Magnetization steps of spins 1 on a tube of 5 stacked triangles

All 15 sites have spin s = 1. H = Σ J Sᵢ·Sⱼ over 27 bonds:
J = 1 on 1–2, 1–3, 1–4, 2–3, 2–5, 3–6, 4–5, 4–6, 4–7, 5–6, 5–8, 6–9, 7–8, 7–9, 7–10, 8–9, 8–11, 9–12, 10–11, 10–12, 10–13, 11–12, 11–14, 12–15, 13–14, 13–15, 14–15
Bound the lowest energy E(S) of each total spin. With M the total Sᶻ, which M are provably the ground state's in H − hM?

Bounds on E(S) are rounded outwards (lower ones down, upper ones up), and the largest ε is rounded up. Gaps come from the printed bounds.

The polarized state has E(15) = 27×1 = 27. A magnon Σ uᵢS⁻ᵢ lowers this by ε if εuᵢ = Σⱼ J sⱼ(uᵢ − uⱼ). Here Σⱼ J sⱼ is 3 on {1,2,3,13,14,15} and 4 on {4…12}, which leads to ε(ε − 3)²(ε² − 3ε + 1)(ε² − 5ε + 5)(ε² − 9ε + 19)²(ε² − 11ε + 29)² = 0. The largest ε is the top root of ε² − 11ε + 29, just under 6.6181 (2-fold). With each spin split into 2s spins 1/2, magnons are bosons whose hard cores and SᶻSᶻ repulsion (J > 0) only raise the energy, so E(15 − k) ≥ 27 − 6.6181k, and ε is the saturation field.

For S = 12, split H − 6M into solvable pieces, whose minima add up to a lower bound. S(A) sums the spins on the sites A, and a ⊗ b → c gives the sizes of two spins and of their sum. M′ is a piece's own M:
  S₁·S₄ − 2M′ is least at 1 ⊗ 1 → 1: −1 − 2×1 = −3; likewise S₂·S₅, S₃·S₆, S₁₀·S₁₃, S₁₁·S₁₄ and S₁₂·S₁₅
  S₄·S₇ − 2M′ is least at 1 ⊗ 1 → 1: −1 − 2×1 = −3; likewise S₅·S₈, S₆·S₉, S₇·S₁₀, S₈·S₁₁ and S₉·S₁₂
  0.5 S(1,2,3)² − 4M′ is least at spin 3: 0.5×12 − 4×3 = −6; likewise S(13,14,15)²
  0.5 S(4,5,6)² − 2M′ is least at spin 1: 0.5×2 − 2×1 = −1; likewise S(10,11,12)²
  0.5 S(7,8,9)² − 2M′ is least at spin 1: 0.5×2 − 2×1 = −1
The pieces' fields total 4 + 2 = 6 on 1, 2, 3, 13, 14, 15; 3×2 = 6 on 4…12. Subtract the squares' s(s+1) terms, 15. The sum is −6×3 − 6×3 − 2×6 − 2×1 − 1 − 15 = −66, so at M = S, E(S) ≥ −66 + 6S.

A moment bound minimizes ⟨H⟩ requiring only ⟨O†O⟩ ≥ 0 for spin polynomials O of a given degree, and that S² acts as S(S+1) in the moments used. From degree 2 it also uses two facts about a sector's lowest state: ⟨[H, Sᵢ·Sⱼ×Sₖ]⟩ = 0, and ⟨[O, [H, O]]⟩ ≥ 0 for O = Σ c Sᵢ·Sⱼ. At S = 12 the sizes are 15 (<0.1 s) and 547 (1 s) moments. Certified bounds on E(S), with the pieces retuned for each S:
S | multiplets | magnons ≥ | pieces ≥ | degree 1 ≥ | degree 2 ≥ | trial ≤
14 | 14 | 20.381 | 20.000 | 3.256 | 20.013 | 20.382
13 | 105 | 13.763 | 13.000 | −2.456 | 13.628 | 14.269
12 | 545 | 7.145 | 6.000 | −7.734 | 7.781 | 8.566
11 | 2170 | 0.527 | 0.000 | −12.586 | 2.435 | 3.452
10 | 6993 | −6.091 | −5.500 | −17.019 | −2.434 | −1.280
9 | 18,837 | −12.709 | −10.500 | −21.037 | −6.843 | −5.625
8 | 43,290 | −19.327 | −15.334 | −24.645 | −10.802 | −9.500
7 | 85,995 | −25.945 | −20.000 | −27.845 | −14.317 | −12.997
6 | 148,785 | −32.563 | −23.000 | −30.640 | −17.395 | −16.109
5 | 224,796 | −39.181 | −26.000 | −33.033 | −20.039 | −18.770
4 | 295,659 | −45.800 | −29.000 | −35.024 | −22.253 | −21.040
3 | 334,425 | −52.418 | −30.000 | −36.616 | −24.033 | −22.935
2 | 315,420 | −59.036 | −31.000 | −37.808 | −25.371 | −24.317
1 | 227,475 | −65.654 | −32.000 | −38.603 | −26.253 | −25.270
0 | 83,097 | −72.272 | −33.000 | −39.001 | −26.677 | −25.751

Relative to the spectrum's width, about 27 + 25.751 = 52.751, the worst gaps to the trial energies are 88% for magnons (at S = 0), 15% for pieces (at S = 4), 32% for degree 1 (at S = 14) and 2.5% for degree 2 (at S = 7).

M = S is lowest wherever its trial energy − hS is below the lower bound − hS′ of every other spin S′. That proves no step below saturation.